Band bottom of a hexagonal array of antidots with space group P6₃/mmc

A particle in the infinite continuum has H = −∇²/(4π²) + V. The cell is spanned by two unit vectors 120° apart and a perpendicular one of length 0.8. With centres in fractional coordinates, V = 0.6 in balls of radius 0.23 centred at (1/3, 2/3, 3/4) and (2/3, 1/3, 1/4); and V = 0 elsewhere. Bound its least energy E₀.

Bounds are rounded outwards (lower ones down, upper ones up), and each term in a sum's upper bound is rounded up. Percentage widths come from the printed numbers.

The balls fill f = 2×(4π/3)×0.23³/(0.8×√3/2) ≈ 0.14712 of the cell. So ⟨V⟩ ≈ 0.08827, its variance is σ² ≈ 0.04517, and 0 ≤ E₀ ≤ 0.0883. Wave vectors are listed in the reciprocal basis, so exp(2πi G·r) is periodic for integers G = (h, j, l), and |G|² = (4/3)[h² + hj + j² + 1.171875l²]. The ground state is periodic, and every wave but the constant has kinetic energy t = |G|² ≥ 4/3. Temple's bound is ⟨V⟩ − σ²/(4/3 − ⟨V⟩) ≥ 0.0519. Capping all those t at 4/3 lowers H to 4/3 + V minus 4/3 times the projector on the constant. So E is a lower bound if 4/3 + V − E is positive, with harmonic mean at least 4/3. At E = 0.0629 that mean is 1/(0.14712/(4/3 + 0.5371) + 0.85288/(4/3 − 0.0629)) ≈ 1.33336.

The Fourier coefficients are V(G) = V f F S, where F = 3(sin x − x cos x)/x³ at x = 2π|G| × radius, and S is the mean of exp(−2πi G·r) over the centres. Let w sum |V(G)|² over a set of equivalent G, so that by Parseval the w total σ². Among the first shells, it vanishes for (0, 0, 1) and (1, 1, 1). Off the constant, H ≥ t, so by the Schur complement any E below 4/3 with Σ w/(t − E) ≤ ⟨V⟩ − E is a lower bound. Try E = 0.0729, with F and w calculated from unrounded values:

G | count | t | x | F | S | w | w/(t − 0.0729) ≤
(1, 0, 0) | 6 | 4/3 | 1.67 | 0.748 | −0.5 | 0.006537 | 0.00519
(1, 0, 1) | 12 | 139/48 | 2.46 | 0.512 | 0.866 | 0.01840 | 0.00652
(1, 1, 0) | 6 | 4 | 2.89 | 0.379 | 1 | 0.006707 | 0.00171
(2, 0, 0) | 6 | 16/3 | 3.34 | 0.248 | −0.5 | 0.000722 | 0.00014
(0, 0, 2) | 2 | 6.25 | 3.61 | 0.176 | −1 | 0.000482 | 0.00008
(2, 0, 1) | 12 | 331/48 | 3.79 | 0.132 | −0.866 | 0.00122 | 0.00018

The remaining 0.0111, or 25% of σ², has t ≥ 91/12 and adds at most 0.00148. The total, 0.01530, is under ⟨V⟩ − E ≥ 0.01537, so E₀ ≥ 0.0729, which beats 0.0629.

Now keep all waves below t = Λ, and write [g] for a function's matrix in them. Schur's bound subtracts ([V²] − [V]²)/(Λ − E) from [V]. Capping the kinetic energy at Λ replaces [V] by [1/(Λ + V − E)]⁻¹ − Λ + E, since a positive g is at least [1/g]⁻¹. Either way, E is a lower bound if t plus that matrix has no eigenvalue below E.

waves | Λ | Ritz (upper) | Schur | capped | width/(⟨V⟩ − E₀) | time
1 | 4/3 | 0.089 | 0.052 | 0.062 | 224% | 4 ms
21 | 4 | 0.0781 | 0.0738 | 0.0741 | 33% | 6 ms
47 | 6.90 | 0.0767 | 0.0751 | 0.0751 | 13% | 9 ms
149 | 14.1 | 0.07645 | 0.07580 | 0.07582 | 5.2% | 35 ms
393 | 26.9 | 0.07627 | 0.07605 | 0.07605 | 1.8% | 0.3 s
977 | 148/3 | 0.076223 | 0.076140 | 0.076141 | 0.68% | 2.3 s

So 0.076141 ≤ E₀ ≤ 0.076223. The table's percentages take ⟨V⟩ − E₀ as 0.012047. From 149 waves on, the width falls about as Λ^−1.6. The Ritz state has kinetic energy 0.011, and 11% of its weight in the balls, which fill 15%.

Second-order perturbation theory has Σw/t ≈ 0.00490 + 0.00635 + 0.00168 + 0.00014 + 0.00008 + 0.00018, plus at most 0.00147. Its energy, in [0.0734, 0.0750], is provably too low.

At other strengths:

V scaled by | ⟨V⟩ | capped, one wave | E₀ from 393 waves
−1 | −0.0883 | −0.1355 | [−0.10406, −0.10375]
0.25 | 0.0221 | 0.0201 | [0.02123, 0.02125]
1 | 0.0883 | 0.0629 | [0.07605, 0.07627]
4 | 0.3531 | 0.1306 | [0.2117, 0.2140]